Raising a lower bound with cutting planes, one fixed square at a time: 8 electrons in 6 orbitals of ammonia oxide with its N–O bond stretched to 1.85 Å

Ammonia oxide (H₃NO, SMILES [NH3+][O-]), with its N–O bond stretched from 1.35 to 1.85 Å. Its heavy atoms lie along y. Bond lengths in Å: N–H5 1.04. We keep 8 electrons in 6 delocalized RHF/6-31G orbitals, named by their main parts, and freeze the other 10. Filled in the mean field: 1 = σ(N–H5) + σ(N–O), 2 = σ(N–H5) − σ(N–O), 3 = px(O) + pz(O), 4 = px(O) − pz(O). Empty: 5 = σ*(N–O), 6 = σ*(N–H5).

Let a_p and b_p remove an up and a down electron from orbital p, and E_pq = a_p†a_q + b_p†b_q. Then H = Σ h_pq E_pq + ½ Σ (pq|rs) (E_pq E_rs − δ_qr E_ps) is defined by these rounded integrals, with h_pq = h_qp and (pq|rs) = (qp|rs) = (rs|pq). Any others are set to zero. That can drop small repulsion integrals, apart from their mean field, which we add to h. With that and the rounding, this H is only a model of the active space. Energies are in millihartree.
h11 = −3685, h22 = −3550, h33 = −3820, h44 = −3816, h55 = −3824, h66 = −2461, h12 = 235, h14 = −51, h15 = −20, h16 = −364, h24 = −33, h25 = −236, h26 = −103, h45 = 30, h46 = 60, h56 = 70
(11|11) = 734, (11|22) = 531, (11|33) = 267, (11|44) = 274, (11|55) = 352, (11|66) = 644, (22|22) = 598, (22|33) = 357, (22|44) = 359, (22|55) = 448, (22|66) = 479, (33|33) = 780, (33|44) = 699, (33|55) = 664, (33|66) = 230, (44|44) = 771, (44|55) = 661, (44|66) = 237, (55|55) = 718, (55|66) = 300, (66|66) = 655
(12|12) = 72, (14|14) = 5, (15|15) = 26, (16|16) = 141, (23|23) = 7, (24|24) = 11, (25|25) = 105, (26|26) = 54, (34|34) = 39, (35|35) = 35, (45|45) = 35, (46|46) = 3, (56|56) = 10
(11|12) = 27, (11|14) = −26, (11|15) = 60, (11|16) = 76, (11|24) = −32, (11|25) = −106, (11|26) = −5, (11|45) = 3, (11|46) = 4, (11|56) = 29, (22|12) = −48, (22|14) = −4, (22|15) = 44, (22|16) = 90, (22|24) = −14, (22|25) = −87, (22|26) = 58, (22|45) = 9, (22|46) = −7, (22|56) = −8, (33|12) = −55, (33|14) = 26, (33|15) = −35, (33|16) = 25, (33|24) = 32, (33|25) = 137, (33|26) = 5, (33|45) = −11, (33|46) = −16, (33|56) = −26, (44|12) = −52, (44|14) = 29, (44|15) = −35, (44|16) = 24, (44|24) = 37, (44|25) = 134, (44|26) = 4, (44|45) = −12, (44|46) = −18, (44|56) = −26, (55|12) = −67, (55|14) = 21, (55|15) = −20, (55|16) = 54, (55|24) = 22, (55|25) = 109, (55|26) = 17, (55|45) = −9, (55|46) = −16, (55|56) = −26, (66|12) = 61, (66|14) = −29, (66|15) = 35, (66|16) = 8, (66|24) = −30, (66|25) = −99, (66|26) = −12, (66|45) = 6, (66|46) = 10, (66|56) = 23
(12|14) = −14, (12|15) = −19, (12|16) = −35, (12|24) = −5, (12|25) = −3, (12|26) = −9, (12|46) = 5, (13|35) = −5, (14|16) = 3, (14|25) = 12, (14|45) = −6, (14|56) = −3, (15|16) = 31, (15|24) = −6, (15|25) = −39, (15|26) = 4, (15|45) = 3, (15|56) = 9, (16|25) = −33, (16|26) = 59, (16|46) = −15, (16|56) = −4, (23|34) = 3, (23|35) = 14, (24|25) = 20, (24|45) = 12, (24|56) = −3, (25|26) = −22, (25|45) = −4, (25|46) = −3, (25|56) = −9, (26|45) = 3, (26|46) = −9, (26|56) = −16, (46|56) = 3

E₀ is the lowest energy of this finite-basis H for 8 electrons with total spin 0. ⟨H⟩ is linear in the moments γ_pq = ⟨E_pq⟩ and Γ(pq|rs) = ⟨E_pq E_rs⟩ − δ_qr γ_ps, the spin-free one- and two-electron reduced density matrices (RDMs). As H is real, we can take the state to be real, with γ_pq = γ_qp and Γ(pq|rs) = Γ(rs|pq) = Γ(qp|sr). Minimizing ⟨H⟩ over all values of the moments that meet a chosen set of necessary conditions is a semidefinite program, and gives a lower bound (the variational 2-RDM method, or bootstrap).

Our operators are the excitations E_pq, the triplet excitations M_pq = √6 b_p†a_q, the singlet pairs S_pq = b_q a_p + b_p a_q, the triplet pairs T_pq = √6 a_q a_p, the hole pairs S† and T†, and c_p = √2 a_p and c†. The square roots only clear fractions. Averaging a state over all directions of its spin leaves γ and Γ unchanged, so we always do so, for trial states too. Then γ and Γ determine the averages of our operators' products, through ⟨a_p†a_q⟩ = γ_pq/2, ⟨a_p†b_r†b_s a_q⟩ = [2Γ(pq|rs) + Γ(ps|rq)]/6 and ⟨a_p†a_r†a_s a_q⟩ = [Γ(pq|rs) − Γ(ps|rq)]/6, and the same with a and b exchanged.

The N-representability conditions that we impose are:
- Sum rules, two for the number of electrons and one for the total spin: Σ γ_pp = 8, Σ_r Γ(pq|rr) = 7γ_pq and Σ_r Γ(pr|rq) = −2γ_pq.
- The square O†O has ⟨O†O⟩ ≥ 0 for every real combination O of the operators in a chosen basis, so that their moment matrix ⟨A†B⟩ is positive semidefinite. It has a block for each type of operator, and the constant 1 counts as type E. Complete blocks give the P (S, T), Q (S†, T†) and G (E, M) conditions.

For a cubic operator O, the three-body terms cancel in the anticommutator {O†, O} = O†O + OO†, which we take as its square. So ⟨{O†, O}⟩ ≥ 0 is one more condition on the same moments (Erdahl). Cubic operators in the basis get blocks of their own, with entries ⟨{A†, B}⟩. The blocks Ec and Ma hold the products E_pq c_r (spin 1/2) and M_pq a_r (spin 3/2), and if complete they give the T2 condition. Sc and Ta hold S_pq c_r (spin 1/2) and T_pq a_r (spin 3/2), and give T1. Not all are independent, as S_pq c_r + S_qr c_p + S_rp c_q = 0.

This H is small enough to diagonalize, so we do that first. To make a trial state, we take the main kets of the exact lowest state, and optimize and round their amplitudes. This trial state, which we don't normalize, gives an upper bound. In its kets, pq creates the singlet pair a_p†b_q† + a_q†b_p†, and pp creates a_p†b_p†.
ψ = 500|11 22 33 44⟩ − 56|11 22 33 55⟩ − 56|11 22 44 55⟩ − 44|11 33 44 55⟩ − 36|22 33 44 66⟩ + 19|12 33 44 66⟩ − 17|11 33 44 66⟩ + 16|11 25 33 44⟩ − 14|12 33 44 55⟩ + 9|11 33 44 56⟩ + 9|16 25 33 44⟩ − 9|22 33 44 56⟩ − 7|22 33 44 55⟩ − 5|14 22 33 66⟩ − 5|15 22 33 44⟩ + 5|33 44 55 66⟩ + 4|22 33 55 66⟩ + 4|22 44 55 66⟩ − 3|11 24 33 66⟩ + 3|11 25 33 46⟩ − 3|16 33 44 55⟩ + 2|11 22 33 46⟩ + 2|11 26 33 55⟩ + 2|11 33 55 66⟩ + 2|11 44 55 66⟩ − 2|12 33 55 66⟩ − 2|12 44 55 66⟩ + 2|14 22 33 55⟩ + 2|16 22 33 55⟩ + 2|16 22 44 55⟩ − 2|26 33 44 55⟩ + |11 22 44 56⟩ − |11 26 33 45⟩ + |11 26 44 55⟩
Its energy is U ≈ −17220.168, and its correlation energy, counted from its first ket, is 41. The orbitals hold 1.98, 1.97, 1.98, 1.98, 0.07 and 0.02 electrons. By the gap we mean U minus the lower bound, and by a gain or loss a rise or fall of the lower bound. We also use E₀ to judge our progress and decide when to stop.

We start with every linear and quadratic operator in the basis. The bound is then −17224.32.

Instead of enlarging the basis, we now add cutting planes: single conditions ⟨{O†, O}⟩ ≥ 0, in which O has up to 4 terms with fixed coefficients. The most violated cut on a few operators is the lowest eigenvector of their moment matrix at the minimizer. We also try 1 − θ times that matrix plus θ times the trial state's, which favours an O that nearly annihilates ψ. The eigenvectors are scaled and rounded to integers.

If the square averages to −v at the minimizer and to s in ψ, then moving the minimizer a fraction v/(v + s) of the way to ψ satisfies the cut. So its gain has the ceiling gap × v/(v + s). At each step we search the cubic operators for small sets that give a violated cut, and shortlist up to ten by cheap estimates that use ψ. We make their cuts for θ = 0, 0.5, 0.8 and 0.95, and discard any that the minimizer satisfies. We try the rest by solving again, and keep the best. Those that we show or work through are picked afterwards: the winner, and a random sample that favours cuts from the same set. Choices are made before rounding, and ties or very near ties are broken arbitrarily. Gains, losses and computed bounds follow from the rounded gaps, so a very small gain or loss shows as zero. Moments, matrix entries, weights and other diagnostics are each rounded from unrounded values, so they can disagree in the last digits, or show as zero when small. Numbers are computed in floating point unless they are called proved. Proved bounds are rounded outwards, and the windows between them come from the printed numbers, as do percentages. By the minimizer we mean the optimal moments, taken near their analytic centre if they aren't unique.

The dual solution is a certificate: it writes ⟨H⟩ as the bound plus nonnegative terms, such as weighted squares. A term's slack is its value in ψ, so the slacks add up to the gap and show where the bound, or ψ, falls short. In a tight certificate, an operator's square can therefore have a large weight only if the operator nearly annihilates ψ. A certificate's split into squares isn't unique, so squares that we quote in different places can come from different splits.

Step 1. The gap is 4.15. We try 13 cuts, and show 5.
Terms with most slack, taking at most one from each block: the square of E55 + 0.98 E44 + 0.97 E33 − 4.85 + … with weight 259 has 2.0.
The minimizer has Γ(55|66) = 0.04 (0.00 in ψ) and γ22 = 1.964 (1.974 in ψ). For A = M22a5 and B = M65a6,
⟨{A†, A}⟩ = 3γ22 − 3Γ(22|22) − Γ(22|55) − 2Γ(25|52) = 0.0036
⟨{A†, B}⟩ = Γ(22|66) + 2Γ(26|62) = −0.01392, ⟨{B†, B}⟩ = 3γ66 − Γ(55|66) − 2Γ(56|65) − 3Γ(66|66) = 0.00588
In ψ, these entries are 0.013; 0.0004, 0.005.
θ | O | ⟨{O†, O}⟩ | in ψ | ceiling | gain
0 | A + B | −0.018 | 0.019 | 2.02 | 0.15
0.8 | 2B + A | −0.029 | 0.035 | 1.88 | 0.05
0.5 | 16 M51a6 + 13 M52a6 − M25a6 | −8.8 | 1.7 | 3.5 | 0.27
0.8 | 2 S26c1 − S16c2 | −0.089 | 0.034 | 3.0 | 0.59
0 | 4 S26c1 − S22c6 | −0.30 | 0.032 | 3.8 | 0.83
We keep the square of 4 S26c1 − S22c6. Since S22c6 takes an electron from the nearly empty σ*(N–H5), and its adjoint puts an electron into the nearly full σ(N–H5) − σ(N–O), both nearly annihilate ψ, and its square averages to only 0.11 there.

Step 2. The gap is 3.32. We try 13 cuts, and show 7.
The minimizer has γ66 = 0.032 (0.022 in ψ). For A = S26c1, B = S11c6 and C = S22c6,
⟨{A†, A}⟩ = 4 − 2γ11 − 2γ22 − 2γ66 + Γ(11|22) + Γ(11|66) + 2Γ(22|66) + 2Γ(26|62) = 0.00314
⟨{A†, B}⟩ = 2γ12 − 2Γ(11|12) − 2Γ(12|66) − 2Γ(16|62) = −0.0013, ⟨{B†, B}⟩ = 8 − 8γ11 − 4γ66 + 4Γ(11|11) + 4Γ(11|66) = 0.041
⟨{A†, C}⟩ = 2γ12 − 2Γ(12|22) + 2Γ(16|62) = 0.0173, ⟨{B†, C}⟩ = 4Γ(12|12) = 0.0318, ⟨{C†, C}⟩ = 8 − 8γ22 − 4γ66 + 4Γ(22|22) + 4Γ(22|66) = 0.088
In ψ, these entries are 0.0069; 0.0041, 0.017; 0.0231, 0.0236, 0.1066.
θ | O | ⟨{O†, O}⟩ | in ψ | ceiling | gain
0 | 4A + B − C | −0.033 | 0.035 | 1.61 | 0.03
0.5 | 10A − 3C + 2B | −0.20 | 0.21 | 1.62 | 0.04
0.8 | 8A − 2C + B | −0.11 | 0.12 | 1.59 | 0.08
0.8 | 2 E51c6 + E52c6 | −0.045 | 0.015 | 2.49 | 0.07
0 | 9 M24a5 − 3 M14a5 − 2 M41a5 + M52a4 | −0.70 | 0.51 | 1.92 | 0.05
0.95 | 2 M51a6 + M52a6 | −0.029 | 0.017 | 2.09 | 0.03
0.5 | 3 M51a6 + 2 M52a6 − 2 M55a6 | −0.19 | 0.045 | 2.68 | 0.06
We keep the square of 8 S26c1 − 2 S22c6 + S11c6. Since S11c6 takes an electron from the nearly empty σ*(N–H5), and its adjoint puts an electron into the nearly full σ(N–H5) + σ(N–O), both nearly annihilate ψ, and its square averages to only 0.017 there.

Step 3. The gap is 3.24. We try 13 cuts, and show 5.
The minimizer has Γ(55|66) = 0.039 (0.004 in ψ) and Γ(15|51) = −0.076 (−0.068 in ψ; coefficient 26 in ⟨H⟩). For A = E51c6 and B = E52c6,
⟨{A†, A}⟩ = 2γ55 + Γ(11|66) + 2Γ(15|51) − Γ(55|66) = 0.0015
⟨{A†, B}⟩ = Γ(12|66) + 2Γ(15|52) = −0.0277, ⟨{B†, B}⟩ = 2γ55 + Γ(22|66) + 2Γ(25|52) − Γ(55|66) = 0.058
In ψ, these entries are 0.018; −0.0326, 0.0736.
θ | O | ⟨{O†, O}⟩ | in ψ | ceiling | gain
0 | 2A + B | −0.047 | 0.015 | 2.46 | 0.07
0.5 | 3 M51a6 + 2 M52a6 − 2 M55a6 + M11a6 | −0.21 | 0.060 | 2.52 | 0.06
0.95 | 4 M51a6 + 2 M52a6 + M22a6 | −0.15 | 0.069 | 2.22 | 0.04
0 | 3 M51a6 + 2 M52a6 − 2 M55a6 | −0.16 | 0.045 | 2.53 | 0.05
0 | 6 S26c1 − 2 S46c1 − S22c6 | −0.13 | 0.086 | 1.95 | 0.04
We keep the square of 2 E51c6 + E52c6.

Step 4. The gap is 3.17. We try 13 cuts, and show 6.
The minimizer has Γ(55|66) = 0.034 (0.004 in ψ). For A = M51a6, B = M52a6 and C = M55a6,
⟨{A†, A}⟩ = 3γ55 − 2Γ(11|55) + Γ(11|66) − Γ(15|51) − Γ(16|61) − 2Γ(55|66) − Γ(56|65) = 0.00936
⟨{A†, B}⟩ = −2Γ(12|55) + Γ(12|66) − Γ(15|52) − Γ(16|62) = −0.03032, ⟨{B†, B}⟩ = 3γ55 − 2Γ(22|55) + Γ(22|66) − Γ(25|52) − Γ(26|62) − 2Γ(55|66) − Γ(56|65) = 0.0577
⟨{A†, C}⟩ = −3Γ(15|55) + Γ(15|66) − Γ(16|65) = 0.00213, ⟨{B†, C}⟩ = −3Γ(25|55) + Γ(25|66) − Γ(26|65) = 0.02514, ⟨{C†, C}⟩ = 3γ55 − 3Γ(55|55) − Γ(55|66) − 2Γ(56|65) = 0.0208
In ψ, these entries are 0.022; −0.0398, 0.0883; −0.0063, 0.0185, 0.011.
θ | O | ⟨{O†, O}⟩ | in ψ | ceiling | gain
0 | 3A + 2B − 2C | −0.19 | 0.045 | 2.56 | 0.07
0.95 | 5A + 3B − 3C | −0.49 | 0.11 | 2.59 | 0.07
0 | 3 M22a5 + M12a6 + M21a6 | −0.045 | 0.10 | 0.98 | 0.04
0.8 | 6 M22a5 + 4 M21a6 + 2 M12a6 − M22a6 | −0.030 | 0.21 | 0.40 | 0.00
0.95 | 4 M51a6 + 2 M52a6 + M22a6 | −0.17 | 0.069 | 2.25 | 0.05
0.8 | 2 M51a6 + M52a6 | −0.026 | 0.017 | 1.92 | 0.02
We keep the square of 3 M51a6 + 2 M52a6 − 2 M55a6.

Step 5. The gap is 3.10. We try 15 cuts, and show 6.
Slack in each block or other part of the certificate, leaving out any that rounds to zero: E 1.85, M 0.21, S 0.14, S† 0.42, T† 0.30, cuts 0.18.
Terms with most slack: the square of E25 + 0.98 E55 + 0.96 E44 − 4.76 + … with weight 181 has 1.3.
The minimizer has γ66 = 0.032 (0.022 in ψ). For A = S26c1, B = S46c1, C = S56c1 and D = S22c6,
⟨{A†, A}⟩ = 4 − 2γ11 − 2γ22 − 2γ66 + Γ(11|22) + Γ(11|66) + 2Γ(22|66) + 2Γ(26|62) = 0.0033
⟨{A†, B}⟩ = −2γ24 + Γ(11|24) + 2Γ(24|66) + 2Γ(26|64) = 0.0117, ⟨{B†, B}⟩ = 4 − 2γ11 − 2γ44 − 2γ66 + Γ(11|44) + Γ(11|66) + 2Γ(44|66) + 2Γ(46|64) = 0.041
⟨{A†, C}⟩ = −2γ25 + Γ(11|25) + 2Γ(25|66) + 2Γ(26|65) = 0.0074, ⟨{B†, C}⟩ = −2γ45 + Γ(11|45) + 2Γ(45|66) + 2Γ(46|65) = −0.002, ⟨{C†, C}⟩ = 4 − 2γ11 − 2γ55 − 2γ66 + Γ(11|55) + Γ(11|66) + 2Γ(55|66) + 2Γ(56|65) = 0.027
⟨{A†, D}⟩ = 2γ12 − 2Γ(12|22) + 2Γ(16|62) = 0.0166, ⟨{B†, D}⟩ = −2Γ(12|42) = 0.000, ⟨{C†, D}⟩ = −2Γ(12|52) = 0.005, ⟨{D†, D}⟩ = 8 − 8γ22 − 4γ66 + 4Γ(22|22) + 4Γ(22|66) = 0.092
In ψ, these entries are 0.0069; 0.0020, 0.014; 0.0012, −0.0003, 0.007; 0.0231, 0.000, 0.004, 0.107.
θ | O | ⟨{O†, O}⟩ | in ψ | ceiling | gain
0 | 7A − 2B − 2C − D | −0.24 | 0.13 | 2.01 | 0.05
0.5 | 5A − D − B − C | −0.11 | 0.045 | 2.20 | 0.09
0.8 | 4 M42a6 + 3 M24a6 − 2 M22a5 − M41a5 | −0.10 | 0.40 | 0.62 | 0.01
0.5 | 5 M42a6 + 3 M24a6 − M41a5 | −0.20 | 0.50 | 0.89 | 0.01
0 | 5 M41a6 + 2 M42a6 | −0.061 | 0.037 | 1.93 | 0.00
0 | 7 S26c1 − 2 S46c1 − S22c6 | −0.14 | 0.12 | 1.67 | 0.03
We keep the square of 5 S26c1 − S22c6 − S46c1 − S56c1.

Step 6. The gap is 3.01. We try 14 cuts, and show 7.
The minimizer has γ44 = 1.965 (1.975 in ψ) and Γ(44|66) = 0.053 (0.042 in ψ). For A = M42a6, B = M24a6 and C = M41a5,
⟨{A†, A}⟩ = 3γ44 − 2Γ(22|44) + Γ(22|66) − Γ(24|42) − Γ(26|62) − 2Γ(44|66) − Γ(46|64) = 0.0314
⟨{A†, B}⟩ = −3Γ(24|24) = −0.0652, ⟨{B†, B}⟩ = 3γ22 − 2Γ(22|44) − 2Γ(22|66) − Γ(24|42) − Γ(26|62) + Γ(44|66) − Γ(46|64) = 0.114
⟨{A†, C}⟩ = Γ(12|56) − Γ(16|52) = 0.030, ⟨{B†, C}⟩ = 0, ⟨{C†, C}⟩ = 3γ44 − 2Γ(11|44) + Γ(11|55) − Γ(14|41) − Γ(15|51) − 2Γ(44|55) − Γ(45|54) = 0.126
In ψ, these entries are 0.060; −0.0565, 0.091; 0.023, 0, 0.11.
θ | O | ⟨{O†, O}⟩ | in ψ | ceiling | gain
0 | 4A + 2B − C | −0.20 | 0.35 | 1.09 | 0.02
0.5 | 5A + 3B − C | −0.32 | 0.50 | 1.17 | 0.02
0.8 | 4A + 3B − C | −0.15 | 0.35 | 0.90 | 0.01
0 | 9 M24a5 − 3 M14a5 − M41a5 + M52a4 | −0.95 | 0.54 | 1.92 | 0.03
0.5 | 9 M24a5 − 3 M14a5 + M52a4 | −0.69 | 0.80 | 1.39 | 0.02
0 | 4 M42a6 + 2 M24a6 − M14a6 − M41a5 | −0.29 | 0.23 | 1.68 | 0.05
0.5 | 11 M24a5 − 2 M41a5 + M52a4 | −0.84 | 0.63 | 1.72 | 0.01
We keep the square of 4 M42a6 + 2 M24a6 − M14a6 − M41a5.

Step 7. The gap is 2.961. We try 17 cuts, and show 7.
The minimizer has Γ(33|66) = 0.056 (0.043 in ψ). For A = M32a6, B = M23a6 and C = M13a6,
⟨{A†, A}⟩ = 3γ33 − 2Γ(22|33) + Γ(22|66) − Γ(23|32) − Γ(26|62) − 2Γ(33|66) − Γ(36|63) = 0.0354
⟨{A†, B}⟩ = −3Γ(23|23) = −0.0643, ⟨{B†, B}⟩ = 3γ22 − 2Γ(22|33) − 2Γ(22|66) − Γ(23|32) − Γ(26|62) + Γ(33|66) − Γ(36|63) = 0.108
⟨{A†, C}⟩ = −3Γ(13|23) = 0.0186, ⟨{B†, C}⟩ = 3γ12 − 2Γ(12|33) − 2Γ(12|66) − Γ(13|32) − Γ(16|62) = 0.017, ⟨{C†, C}⟩ = 3γ11 − 2Γ(11|33) − 2Γ(11|66) − Γ(13|31) − Γ(16|61) + Γ(33|66) − Γ(36|63) = 0.12
In ψ, these entries are 0.0593; −0.0569, 0.092; 0.018, 0.0216, 0.113.
θ | O | ⟨{O†, O}⟩ | in ψ | ceiling | gain
0 | 5A + 3B − C | −0.24 | 0.41 | 1.09 | 0.011
0.5 | 3A + 2B − C | −0.081 | 0.14 | 1.09 | 0.010
0.95 | 4A + 3B − C | −0.14 | 0.25 | 1.06 | 0.008
0.8 | 4 M32a6 + 3 M23a6 − M13a6 − M31a5 | −0.25 | 0.18 | 1.72 | 0.027
0.95 | 8 M51a6 + 4 M52a6 + 2 M22a6 − M21a5 | −0.074 | 0.26 | 0.66 | 0.001
0.8 | 4 M32a6 + 3 M23a6 − M31a5 | −0.12 | 0.34 | 0.77 | 0.007
0.5 | 31 S26c1 − 15 S22c6 + 8 S11c6 − S55c6 | −3.4 | 2.4 | 1.74 | 0.046
We keep the square of 31 S26c1 − 15 S22c6 + 8 S11c6 − S55c6. To see why S22c6 and S55c6 go together, note that (S22c6)†|11 33 44 55⟩ = (S55c6)†|11 22 33 44⟩. These kets have amplitudes −44 and 500 in ψ, so they cancel in the adjoint of S22c6 + 0.088 S55c6. Its square averages to 0.047 in ψ, against 0.11 for S22c6 alone.

Step 8. The gap is 2.915. We try 16 cuts, and show 8.
The minimizer has Γ(12|56) = 0.017 (0.010 in ψ; coefficient 0 in ⟨H⟩). For A = M22a5, B = M12a5, C = M12a6 and D = M21a5,
⟨{A†, A}⟩ = 3γ22 − 3Γ(22|22) − Γ(22|55) − 2Γ(25|52) = 0.00667
⟨{A†, B}⟩ = 3γ12 − 3Γ(12|22) − 2Γ(12|55) − Γ(15|52) = −0.0094, ⟨{B†, B}⟩ = 3γ11 − 2Γ(11|22) − 2Γ(11|55) − Γ(12|21) − Γ(15|51) + Γ(22|55) − Γ(25|52) = 0.0164
⟨{A†, C}⟩ = −2Γ(12|56) − Γ(16|52) = −0.01877, ⟨{B†, C}⟩ = −2Γ(11|56) − Γ(15|61) + Γ(22|56) − Γ(25|62) = 0.0263, ⟨{C†, C}⟩ = 3γ11 − 2Γ(11|22) − 2Γ(11|66) − Γ(12|21) − Γ(16|61) + Γ(22|66) − Γ(26|62) = 0.080
⟨{A†, D}⟩ = −3Γ(12|22) + Γ(12|55) − Γ(15|52) = 0.02333, ⟨{B†, D}⟩ = −3Γ(12|12) = −0.02395, ⟨{C†, D}⟩ = 0, ⟨{D†, D}⟩ = 3γ22 − 2Γ(11|22) + Γ(11|55) − Γ(12|21) − Γ(15|51) − 2Γ(22|55) − Γ(25|52) = 0.0896
In ψ, these entries are 0.01337; −0.0091, 0.013; −0.0069, 0.0212, 0.085; 0.03002, −0.0177, 0, 0.0787.
θ | O | ⟨{O†, O}⟩ | in ψ | ceiling | gain
0 | 3A − B + C − D | −0.051 | 0.052 | 1.44 | 0.068
0.5 | 5A − 2D − B + C | −0.087 | 0.055 | 1.79 | 0.025
0.8 | 8A − 3D + C | −0.11 | 0.10 | 1.53 | 0.005
0.95 | 14A − 5D + 2B + C | −0.041 | 0.26 | 0.40 | 0.000
0 | 4 M22a5 + M12a6 − M21a5 | −0.060 | 0.082 | 1.23 | 0.023
0 | 9 M23a5 − 3 M13a5 + M52a3 | −0.29 | 0.74 | 0.82 | 0.003
0.95 | 4 M32a6 + 3 M23a6 − M13a6 | −0.11 | 0.25 | 0.89 | 0.004
0.5 | 3 M41a6 − 3 M51a5 − 3 M55a6 + 2 M52a6 | −0.11 | 0.17 | 1.15 | 0.007
We keep the square of 3 M22a5 − M12a5 + M12a6 − M21a5.

Step 9. The gap is 2.847. We try 11 cuts, and show 5.
The minimizer has Γ(33|66) = 0.055 (0.043 in ψ). For A = M32a6, B = M23a6, C = M13a6 and D = M31a5,
⟨{A†, A}⟩ = 3γ33 − 2Γ(22|33) + Γ(22|66) − Γ(23|32) − Γ(26|62) − 2Γ(33|66) − Γ(36|63) = 0.0409
⟨{A†, B}⟩ = −3Γ(23|23) = −0.0633, ⟨{B†, B}⟩ = 3γ22 − 2Γ(22|33) − 2Γ(22|66) − Γ(23|32) − Γ(26|62) + Γ(33|66) − Γ(36|63) = 0.0994
⟨{A†, C}⟩ = −3Γ(13|23) = 0.018, ⟨{B†, C}⟩ = 3γ12 − 2Γ(12|33) − 2Γ(12|66) − Γ(13|32) − Γ(16|62) = 0.015, ⟨{C†, C}⟩ = 3γ11 − 2Γ(11|33) − 2Γ(11|66) − Γ(13|31) − Γ(16|61) + Γ(33|66) − Γ(36|63) = 0.115
⟨{A†, D}⟩ = Γ(12|56) − Γ(16|52) = 0.0305, ⟨{B†, D}⟩ = 0, ⟨{C†, D}⟩ = 0, ⟨{D†, D}⟩ = 3γ33 − 2Γ(11|33) + Γ(11|55) − Γ(13|31) − Γ(15|51) − 2Γ(33|55) − Γ(35|53) = 0.12
In ψ, these entries are 0.0593; −0.0569, 0.092; 0.018, 0.022, 0.11; 0.023, 0, 0, 0.114.
θ | O | ⟨{O†, O}⟩ | in ψ | ceiling | gain
0 | 5A + 3B − C − D | −0.32 | 0.29 | 1.49 | 0.017
0.5 | 4A + 3B − C − D | −0.21 | 0.18 | 1.53 | 0.015
0.8 | 5 M51a6 + 4 M11a2 + 2 M52a6 | −0.14 | 0.10 | 1.66 | 0.010
0 | 5 M32a6 + 3 M23a6 − M31a5 | −0.17 | 0.49 | 0.73 | 0.004
0.5 | 5 M41a6 − 3 M51a5 − 3 M51a6 − M24a6 | −0.22 | 0.22 | 1.42 | 0.005
We keep the square of 5 M32a6 + 3 M23a6 − M13a6 − M31a5.

Step 10. The gap is 2.830. We try 13 cuts, and show 5.
The minimizer has Γ(55|66) = 0.035 (0.004 in ψ). For A = M51a6, B = M11a2 and C = M52a6,
⟨{A†, A}⟩ = 3γ55 − 2Γ(11|55) + Γ(11|66) − Γ(15|51) − Γ(16|61) − 2Γ(55|66) − Γ(56|65) = 0.01418
⟨{A†, B}⟩ = −Γ(12|65) − 2Γ(15|62) = −0.00934, ⟨{B†, B}⟩ = 3γ11 − 3Γ(11|11) − Γ(11|22) − 2Γ(12|21) = 0.0069
⟨{A†, C}⟩ = −2Γ(12|55) + Γ(12|66) − Γ(15|52) − Γ(16|62) = −0.0288, ⟨{B†, C}⟩ = Γ(11|56) + 2Γ(15|61) = 0.004, ⟨{C†, C}⟩ = 3γ55 − 2Γ(22|55) + Γ(22|66) − Γ(25|52) − Γ(26|62) − 2Γ(55|66) − Γ(56|65) = 0.068
In ψ, these entries are 0.0221; −0.0051, 0.005; −0.0398, 0.007, 0.088.
θ | O | ⟨{O†, O}⟩ | in ψ | ceiling | gain
0 | 3A + 2B + C | −0.046 | 0.035 | 1.61 | 0.011
0.5 | 5A + 4B + 2C | −0.15 | 0.10 | 1.70 | 0.013
0 | 3 M51a6 + 2 M11a6 + 2 M22a6 + 2 M52a6 | −0.084 | 0.048 | 1.80 | 0.035
0.95 | 8 M41a6 − 2 M24a6 + M14a6 + M41a5 | −0.16 | 0.16 | 1.42 | 0.001
0.95 | 9 S26c1 − 2 S22c6 − 2 S66c1 − S66c2 | −0.079 | 0.15 | 0.98 | 0.003
We keep the square of 3 M51a6 + 2 M11a6 + 2 M22a6 + 2 M52a6.

Step 11. The gap is 2.795. We try 9 cuts, and show 5.
The minimizer has γ44 = 1.966 (1.975 in ψ) and Γ(44|66) = 0.048 (0.042 in ψ). For A = M41a6, B = M42a6, C = M44a6 and D = M55a6,
⟨{A†, A}⟩ = 3γ44 − 2Γ(11|44) + Γ(11|66) − Γ(14|41) − Γ(16|61) − 2Γ(44|66) − Γ(46|64) = 0.0021
⟨{A†, B}⟩ = −2Γ(12|44) + Γ(12|66) − Γ(14|42) − Γ(16|62) = −0.0176, ⟨{B†, B}⟩ = 3γ44 − 2Γ(22|44) + Γ(22|66) − Γ(24|42) − Γ(26|62) − 2Γ(44|66) − Γ(46|64) = 0.053
⟨{A†, C}⟩ = −3Γ(14|44) + Γ(14|66) − Γ(16|64) = 0.0026, ⟨{B†, C}⟩ = −3Γ(24|44) + Γ(24|66) − Γ(26|64) = 0.0075, ⟨{C†, C}⟩ = 3γ44 − 3Γ(44|44) − Γ(44|66) − 2Γ(46|64) = 0.0108
⟨{A†, D}⟩ = −Γ(14|55) − 2Γ(15|54) = 0.0027, ⟨{B†, D}⟩ = −Γ(24|55) − 2Γ(25|54) = 0.003, ⟨{C†, D}⟩ = −Γ(44|55) − 2Γ(45|54) = −0.0045, ⟨{D†, D}⟩ = 3γ55 − 3Γ(55|55) − Γ(55|66) − 2Γ(56|65) = 0.017
In ψ, these entries are 0.0086; −0.0209, 0.060; 0.0003, −0.0008, 0.0009; −0.0002, 0.001, 0.000, 0.011.
θ | O | ⟨{O†, O}⟩ | in ψ | ceiling | gain
0 | 3A + B − C − D | −0.068 | 0.023 | 2.09 | 0.019
0.5 | 5A + 2B − 2C − D | −0.20 | 0.050 | 2.24 | 0.020
0.8 | 3A + B − C | −0.054 | 0.013 | 2.25 | 0.011
0.95 | 3A − 2C + B | −0.052 | 0.015 | 2.17 | 0.006
0.8 | 6 M41a6 + 2 M42a6 + M11a6 | −0.20 | 0.054 | 2.20 | 0.010
We keep the square of 5 M41a6 + 2 M42a6 − 2 M44a6 − M55a6.

Step 12, showing only what we keep:
step | gap | θ | O | ⟨{O†, O}⟩ | in ψ | ceiling | gain
12 | 2.775 | 0 | 5 M24a5 − 4 M54a5 + 3 M42a5 − M41a5 | −0.34 | 0.16 | 1.89 | 0.018

With 12 cuts, the bound is −17222.925 and the gap is 2.757. We stop here, because our limited search finds no candidate that gains much, though a wider one might. These are the cuts' weights in the final certificate, and what each is now worth:
step | gain when added | weight now | loss if removed now
1 | 0.83 | 0 | 0.000
2 | 0.08 | 0 | 0.000
3 | 0.07 | 3.4 | 0.104
4 | 0.07 | 0 | 0.000
5 | 0.09 | 1.5 | 0.135
6 | 0.05 | 0.33 | 0.037
7 | 0.046 | 0.018 | 0.034
8 | 0.068 | 2.0 | 0.062
9 | 0.017 | 0.18 | 0.041
10 | 0.035 | 0.94 | 0.064
11 | 0.020 | 0.26 | 0.035
12 | 0.018 | 0.10 | 0.018
Putting the cuts' terms into the basis instead (30 more operators), so that the solver can choose the coefficients, leaves a gap of 2.413.

Completing every cubic block would leave a gap of 0.123.

The sum-of-squares certificate for the conditions that we chose, rounded to rational numbers and verified in exact arithmetic, proves E₀ ≥ −17222.926.

With the trial state, we have proved −17222.926 ≤ E₀ ≤ −17220.168, a window of 2.758, or 6.7% of ψ's correlation energy. Our earlier diagonalization gave E₀ ≈ −17220.271, so the lower bound is off by 2.655 and the upper by 0.103.